Bound states of a network with ten attractive vertices and two leads

The wires are AC, CE, FG, GH, GI, IJ, JL of length 1; AB, AD, DJ, EF, HK, IL of length 2. Half-infinite leads start at D and L. A continuous ψ has the energy ∫ψ′² + Σαψ(vertex)², with α = −2 at A, C, D, E, F, G, H, I, J and L; α = 0 at B and K. Count the levels λ = −κ² below the continuum, and bound them.

Bounds on λ and κ are rounded outwards (lower ones down, upper ones up), and for the supersolution κ coth κℓ is rounded down and κ/sinh κℓ up. Percentages and factors come from the printed bounds, and are rounded up.

For given vertex values, named after the vertices, the least energy is approached with ψ linear on the wires and nearly constant on the leads:

B²/2 − D² − E²/2 − F²/2 + G² − H²/2 + I²/2 + J²/2 + K²/2 − L²/2 − AB − 2AC − AD − 2CE − DJ − EF − 2FG − 2GH − 2GI − HK − 2IJ − IL − 2JL
= (1/2)(B − A)² + (1/2)(K − H)² − (H + G)² − (1/2)(A + 2C + D)² + 2(C + D/2 − E/2)² − (D − E/2 + J/2)² − (3/4)(E + 2F/3 + J/3)² − (1/6)(F + 6G − J)² + 8(G − I/8 − J/8)² + (3/8)(I − 3J − 4L/3)² − (5/2)(J + L)² + (4/3)L².

With six negative squares, there are exactly six negative levels.

Cutting every wire at its midpoint lowers all levels, and forcing ψ = 0 at a vertex's neighbours raises the lowest. Either way, each attractive vertex is left at the centre of a star, whose κ solves one equation.

vertex | cut star | pinned star
A | κ[tanh(κ/2) + 2 tanh(κ)] = 2, κ ≤ 1.005 | unbound: Σ1/ℓ = 2 ≥ 2
C | κ[2 tanh(κ/2)] = 2, κ ≤ 1.544 | unbound: Σ1/ℓ = 2 ≥ 2
D | κ[1 + 2 tanh(κ)] = 2, κ ≤ 0.843 | κ[1 + 2 coth(2κ)] = 2, κ ≥ 0.583
E, F, H | κ[tanh(κ/2) + tanh(κ)] = 2, κ ≤ 1.362 | κ[coth(κ) + coth(2κ)] = 2, κ ≥ 0.742
G | κ[3 tanh(κ/2)] = 2, κ ≤ 1.223 | unbound: Σ1/ℓ = 3 ≥ 2
I, J | κ[2 tanh(κ/2) + tanh(κ)] = 2, κ ≤ 1.107 | unbound: Σ1/ℓ = 5/2 ≥ 2
L | κ[1 + tanh(κ/2) + tanh(κ)] = 2, κ ≤ 0.926 | κ[1 + coth(κ) + coth(2κ)] = 2, κ ≥ 0.368

So −2.39 ≤ λ₁ ≤ −0.550.

For given vertex values, the least energy plus κ²∫ψ² is a quadratic form. Its matrix Q has the diagonal α + κ×(leads) + Σκ coth κℓ and the off-diagonals −κ/sinh κℓ. At κ = 1.32, (κ coth κℓ, κ/sinh κℓ) is (1.522, 0.760) for ℓ = 1; (1.333, 0.190) for ℓ = 2. Rounded down and applied to (8, 2, 22, 1, 22, 11, 6, 6, 3, 2, 1, 1), Q gives

A: 2.188×8 − 0.190×(2 + 1) − 0.760×22 = 0.214
B: 1.333×2 − 0.190×8 = 1.146
C: 1.044×22 − 0.760×(8 + 22) = 0.168
D: 1.986×1 − 0.190×(8 + 2) = 0.086
E: 0.855×22 − 0.760×22 − 0.190×11 = 0
F: 0.855×11 − 0.190×22 − 0.760×6 = 0.665
G: 2.566×6 − 0.760×(11 + 6 + 3) = 0.196
H: 0.855×6 − 0.760×6 − 0.190×1 = 0.38
I: 2.377×3 − 0.760×(6 + 2) − 0.190×1 = 0.861
J: 2.377×2 − 0.190×1 − 0.760×(3 + 1) = 1.524
K: 1.333×1 − 0.190×6 = 0.193
L: 2.175×1 − 0.190×3 − 0.760×2 = 0.085

Such a positive vector with no negative row (a supersolution) makes Q positive semidefinite, so λ₁ ≥ −1.7424. In general Q has one negative pivot for each level below −κ². Take the pivots from A to L.

At κ = 1.312 they are 2.17, 1.31, 0.763, 1.94, 0.080, 0.387, 1.05, 0.291, 0.761, 1.44, 0.910, 1.30, and at 1.311 the negative one is I's −0.086, so −1.7214 ≤ λ₁ ≤ −1.7187.
At κ = 1.194 they are 1.86, 1.19, 0.523, 1.58, −0.578, 0.734, 1.44, 0.209, 0.719, 1.20, 0.472, 0.185, and at 1.193 the negative ones are E's −0.59 and L's −0.17, so −1.4257 ≤ λ₂ ≤ −1.4232.
At κ = 0.931 they are 1.23, 0.905, −0.117, 1.25, 4.44, 0.231, −1.45, 0.771, 1.69, 0.950, 0.832, 0.0070, and at 0.93 the negative ones are C's −0.12, G's −1.5 and L's −0.0022, so −0.8668 ≤ λ₃ ≤ −0.8649.
At κ = 0.825 they are 0.994, 0.779, −0.484, 0.713, 1.21, 0.016, −48.1, 0.122, 1.34, 0.365, −0.095, 0.706, and at 0.824 the negative ones are C's −0.49, G's −57, K's −0.14 and L's −0.042, so −0.6807 ≤ λ₄ ≤ −0.6789.
At κ = 0.634 they are 0.617, 0.500, −1.85, 0.171, −0.796, 0.062, −12.7, −0.057, 1.16, 6.85, 1.33, 0.0047, and at 0.633 the negative ones are C's −1.9, E's −0.82, G's −14, H's −0.065 and L's −0.024, so −0.4020 ≤ λ₅ ≤ −0.4006.
At κ = 0.339 they are 0.187, −0.577, 5.21, −0.496, −0.151, 1.03, 0.184, −5.63, 0.289, −0.896, 0.030, 1.32, and at 0.338 the negative ones are B's −0.58, D's −0.50, E's −0.15, H's −6.7, J's −0.90 and K's −0.0052, so −0.11493 ≤ λ₆ ≤ −0.11424.

Against those upper bounds, κ² of the deepest cut stars overstates the binding energies by at most 39%, 31%, a factor of 2.2, a factor of 2.8, a factor of 3.8 and a factor of 11, and the supersolution, with κ set just above the numerical ground state's, overstates the first by at most 1.4%.

With R the inverse of the zero-energy form's matrix, changing one α by −1/Rᵥᵥ makes that form singular, and a level passes through zero.

vertex | α | Rᵥᵥ | the count becomes
A | −2 | −33/20 | 5 for α ≥ −46/33 ≈ −1.39
B | 0 | 7/20 | 7 for α < −20/7 ≈ −2.86
C | −2 | 3/20 | 7 for α < −26/3
D | −2 | −5/4 | 5 for α ≥ −6/5
E | −2 | −33/20 | 5 for α ≥ −46/33 ≈ −1.39
F | −2 | −17/20 | 5 for α ≥ −14/17 ≈ −0.824
G | −2 | 3/20 | 7 for α < −26/3
H | −2 | −17/20 | 5 for α ≥ −14/17 ≈ −0.824
I | −2 | 23/20 | 7 for α < −66/23 ≈ −2.87
J | −2 | 7/20 | 7 for α < −34/7 ≈ −4.86
K | 0 | 23/20 | 7 for α < −20/23 ≈ −0.870
L | −2 | 3/4 | 7 for α < −10/3